Ground-state bootstrap of a soft mode with three components

On the whole of ℝ³, with ħ = 1, H = ½(p_x² + p_y² + p_z²) + V and
  V = −0.5(x² + y² + z²) − 0.1(x² + y² + z²)² − 0.5(x²y² + x²z² + y²z²) + 0.25(x² + y² + z²)³.
Bound the ground energy E₀ on both sides.

Bounds, including derived ones, are rounded outwards (lower ones down, upper ones up). Widths and growth factors come from the printed numbers, and keep two significant digits.

Expanded, V = 0.25x⁶ + 0.75x⁴y² + 0.75x⁴z² + 0.75x²y⁴ + 1.5x²y²z² + 0.75x²z⁴ + 0.25y⁶ + 0.75y⁴z² + 0.75y²z⁴ + 0.25z⁶ − 0.1x⁴ − 0.7x²y² − 0.7x²z² − 0.1y⁴ − 0.7y²z² − 0.1z⁴ − 0.5x² − 0.5y² − 0.5z². The ground state is invariant under z → −z, y → −y, x → −x, (y, z) → (z, y) and (x, y) → (y, x). The partial derivatives of V are
  V_x = 1.5x⁵ + 3x³y² + 3x³z² + 1.5xy⁴ + 3xy²z² + 1.5xz⁴ − 0.4x³ − 1.4xy² − 1.4xz² − x
  V_y = 1.5x⁴y + 3x²y³ + 3x²yz² + 1.5y⁵ + 3y³z² + 1.5yz⁴ − 1.4x²y − 0.4y³ − 1.4yz² − y
  V_z = 1.5x⁴z + 3x²y²z + 3x²z³ + 1.5y⁴z + 3y²z³ + 1.5z⁵ − 1.4x²z − 1.4y²z − 0.4z³ − z
Stationarity, ⟨[H, O]⟩ = 0, gives
  O = xp_x: ⟨p_x²⟩ = 1.5⟨x⁶⟩ + 3⟨x⁴y²⟩ + 3⟨x⁴z²⟩ + 1.5⟨x²y⁴⟩ + 3⟨x²y²z²⟩ + 1.5⟨x²z⁴⟩ − 0.4⟨x⁴⟩ − 1.4⟨x²y²⟩ − 1.4⟨x²z²⟩ − ⟨x²⟩
So E₀ = ⟨ε⟩, with ε = x⁶ + 3x⁴y² + 3x⁴z² + 3x²y⁴ + 6x²y²z² + 3x²z⁴ + y⁶ + 3y⁴z² + 3y²z⁴ + z⁶ − 0.3x⁴ − 2.1x²y² − 2.1x²z² − 0.3y⁴ − 2.1y²z² − 0.3z⁴ − x² − y² − z².

Every state has ⟨O†O⟩ ≥ 0, and the ground state also has ⟨O†[H, O]⟩ ≥ 0, as O cannot lower its energy. For O = ∂_x + W, with a polynomial W, these are ⟨P⟩ ≥ 0 and ⟨N⟩ ≥ 0, where
  P = xV_x + W² − W_x, N = ½V_xx − 2WV_x + 0.5|∇W|², and likewise in the other variables.

From below:
  O = ∂_x + 0.65x + 0.53x³ + 0.36xy² + 0.36xz²: P₁ = 1.7809x⁶ + 3.3816x⁴y² + 3.3816x⁴z² + 1.6296x²y⁴ + 3.2592x²y²z² + 1.6296x²z⁴ + 0.289x⁴ − 0.932x²y² − 0.932x²z² − 2.1675x² − 0.36y² − 0.36z² − 0.65
  O = ∂_y + 0.65y + 0.36x²y + 0.53y³ + 0.36yz²: P₂ = 1.6296x⁴y² + 3.3816x²y⁴ + 3.2592x²y²z² + 1.7809y⁶ + 3.3816y⁴z² + 1.6296y²z⁴ − 0.932x²y² + 0.289y⁴ − 0.932y²z² − 0.36x² − 2.1675y² − 0.36z² − 0.65
  O = ∂_z + 0.65z + 0.36x²z + 0.36y²z + 0.53z³: P₃ = 1.6296x⁴z² + 3.2592x²y²z² + 3.3816x²z⁴ + 1.6296y⁴z² + 3.3816y²z⁴ + 1.7809z⁶ − 0.932x²z² − 0.932y²z² + 0.289z⁴ − 0.36x² − 0.36y² − 2.1675z² − 0.65
  ε − 0.5P₁ − 0.5P₂ − 0.5P₃ = 0.10955x⁶ + 0.4944x⁴y² + 0.4944x⁴z² + 0.4944x²y⁴ + 1.1112x²y²z² + 0.4944x²z⁴ + 0.10955y⁶ + 0.4944y⁴z² + 0.4944y²z⁴ + 0.10955z⁶ − 0.4445x⁴ − 1.168x²y² − 1.168x²z² − 0.4445y⁴ − 1.168y²z² − 0.4445z⁴ + 0.44375x² + 0.44375y² + 0.44375z² + 0.975
This equals 0.956 + Σ vᵀGv, where the positive pivots of G's Gaussian elimination show that it is a sum of squares:
  v = (z², y², x², 1), G = [0.0039, 0.0038, 0.0038, −0.007775; 0.0038, 0.0039, 0.0038, −0.007775; 0.0038, 0.0038, 0.0039, −0.007775; −0.007775, −0.007775, −0.007775, 0.019], pivots ≈ 0.0039, 2.0×10⁻⁴, 1.5×10⁻⁴, 0.0032
  v = (xz², xy², x³, x), G = [0.2076, 0.1852, 0.1434, −0.2939; 0.1852, 0.2076, 0.1434, −0.2939; 0.1434, 0.1434, 0.10955, −0.2242; −0.2939, −0.2939, −0.2242, 0.4593], pivots ≈ 0.21, 0.042, 0.0048, 4.4×10⁻⁴
  v = (yz², y³, x²y, y), G = [0.2076, 0.1434, 0.1852, −0.2939; 0.1434, 0.10955, 0.1434, −0.2242; 0.1852, 0.1434, 0.2076, −0.2939; −0.2939, −0.2242, −0.2939, 0.4593], pivots ≈ 0.21, 0.010, 0.020, 4.4×10⁻⁴
  v = (z³, y²z, x²z, z), G = [0.10955, 0.1434, 0.1434, −0.2242; 0.1434, 0.2076, 0.1852, −0.2939; 0.1434, 0.1852, 0.2076, −0.2939; −0.2242, −0.2939, −0.2939, 0.4593], pivots ≈ 0.11, 0.020, 0.020, 4.4×10⁻⁴
Hence E₀ ≥ 0.956.

From above:
  O = ∂_x + 3x: N₄ = −9x⁶ − 18x⁴y² − 18x⁴z² − 9x²y⁴ − 18x²y²z² − 9x²z⁴ + 6.15x⁴ + 12.9x²y² + 12.9x²z² + 0.75y⁴ + 1.5y²z² + 0.75z⁴ + 5.4x² − 0.7y² − 0.7z² + 4
  O = ∂_y + 3y: N₅ = −9x⁴y² − 18x²y⁴ − 18x²y²z² − 9y⁶ − 18y⁴z² − 9y²z⁴ + 0.75x⁴ + 12.9x²y² + 1.5x²z² + 6.15y⁴ + 12.9y²z² + 0.75z⁴ − 0.7x² + 5.4y² − 0.7z² + 4
  O = ∂_z + 3z: N₆ = −9x⁴z² − 18x²y²z² − 18x²z⁴ − 9y⁴z² − 18y²z⁴ − 9z⁶ + 0.75x⁴ + 1.5x²y² + 12.9x²z² + 0.75y⁴ + 12.9y²z² + 6.15z⁴ − 0.7x² − 0.7y² + 5.4z² + 4
  −ε − 0.14N₄ − 0.14N₅ − 0.14N₆ = 0.26x⁶ + 0.78x⁴y² + 0.78x⁴z² + 0.78x²y⁴ + 1.56x²y²z² + 0.78x²z⁴ + 0.26y⁶ + 0.78y⁴z² + 0.78y²z⁴ + 0.26z⁶ − 0.771x⁴ − 1.722x²y² − 1.722x²z² − 0.771y⁴ − 1.722y²z² − 0.771z⁴ + 0.44x² + 0.44y² + 0.44z² − 1.68
This equals −2.1 + Σ vᵀGv:
  v = (z², y², x², 1), G = [0.133, 0.109, 0.109, −0.2145; 0.109, 0.133, 0.109, −0.2145; 0.109, 0.109, 0.133, −0.2145; −0.2145, −0.2145, −0.2145, 0.42], pivots ≈ 0.13, 0.044, 0.035, 0.027
  v = (xz², xy², x³, x), G = [0.302, 0.26, 0.2395, −0.485; 0.26, 0.302, 0.2395, −0.485; 0.2395, 0.2395, 0.26, −0.452; −0.485, −0.485, −0.452, 0.869], pivots ≈ 0.30, 0.078, 0.056, 0.0052
  v = (yz², y³, x²y, y), G = [0.302, 0.2395, 0.26, −0.485; 0.2395, 0.26, 0.239, −0.452; 0.26, 0.239, 0.301, −0.485; −0.485, −0.452, −0.485, 0.869], pivots ≈ 0.30, 0.070, 0.062, 0.0045
  v = (z³, y²z, x²z, z), G = [0.26, 0.239, 0.239, −0.452; 0.239, 0.301, 0.26, −0.485; 0.239, 0.26, 0.301, −0.485; −0.452, −0.485, −0.485, 0.869], pivots ≈ 0.26, 0.081, 0.061, 0.0038
Hence E₀ ≤ 2.1.

Give weight 1 to x, y and z and weight 3 to each momentum. Both conditions, for all O up to a total weight, and stationarity, for products of two such O, form a semidefinite program in the moments. Its least and greatest ⟨H⟩ bound E₀, and its duals are checked exactly. The width between the bounds is relative to the zero-point energy, E₀ − min V ≈ 1.64.

constraints | free moments | lower | upper | width | seconds
⟨V⟩ with position moments only | 6 | −0.5534 | none | — | 0.05
weight 3, without ⟨O†[H, O]⟩ ≥ 0 | 6 | 0.97 | none | — | 0.09
weight 3 (23 operators) | 8 | 0.97 | 1.86 | 0.54 | 0.09
weight 4 (47 operators) | 16 | 1.023 | 1.130 | 0.065 | 0.3
weight 5 (86 operators) | 26 | 1.0784 | 1.0879 | 0.0058 | 0.6
weight 6 (150 operators) | 40 | 1.08234 | 1.08273 | 2.4×10⁻⁴ | 0.9
weight 7 (249 operators) | 61 | 1.08251291 | 1.08251343 | 3.2×10⁻⁷ | 2

Trial states give E₀ ≤ 1.127 (Hartree product) and E₀ ≤ 1.0825161 (24 oscillator states a variable). The bootstrap's upper bound passes the first at weight 5.

With constraints left out at weight 6, each bound's distance from the opposite end of the best interval, [1.08251291, 1.08251343], grows by the factor in brackets:

restriction | lower | upper
momenta appear in no product | 1.068 (×84) | 1.80 (×3300)
no product of two momenta | 1.08232 (×1.1) | 1.08284 (×1.5)
no O above weight 3 mixes three variables | 1.08213 (×2.2) | 1.0845 (×9.2)
⟨O†[H, O]⟩ ≥ 0 only to weight 5, stationarity kept | 1.0784 (×24) | 1.08290 (×1.8)
⟨O†O⟩ only to weight 5 | 1.08229 (×1.3) | 1.0843 (×8.2)

The same constraints bound other means. The further columns are uncertified.

mean of | certified at weight 6 | a loose optimum at weight 3, without ⟨O†[H, O]⟩ ≥ 0 | Hartree product state
x² | [0.35244, 0.35274] | 0.3495 | 0.34
x²y² | [0.11035, 0.11056] | 0.13 | 0.11
x⁴ | [0.31998, 0.32033] | 0.3398 | 0.29
p_x² | [0.77207, 0.77239] | 0.72 | 0.79

The loose optimum has ⟨x⁴⟩/⟨x²⟩² = 2.78, while the true ratio is in [2.571, 2.579]. The covariance of x² and y² is in [−0.01408, −0.01365], so they are anticorrelated. The variance of x is at least 0.352, so the dipole sum rule makes its polarizability at least 4 × 0.352² ≥ 0.495.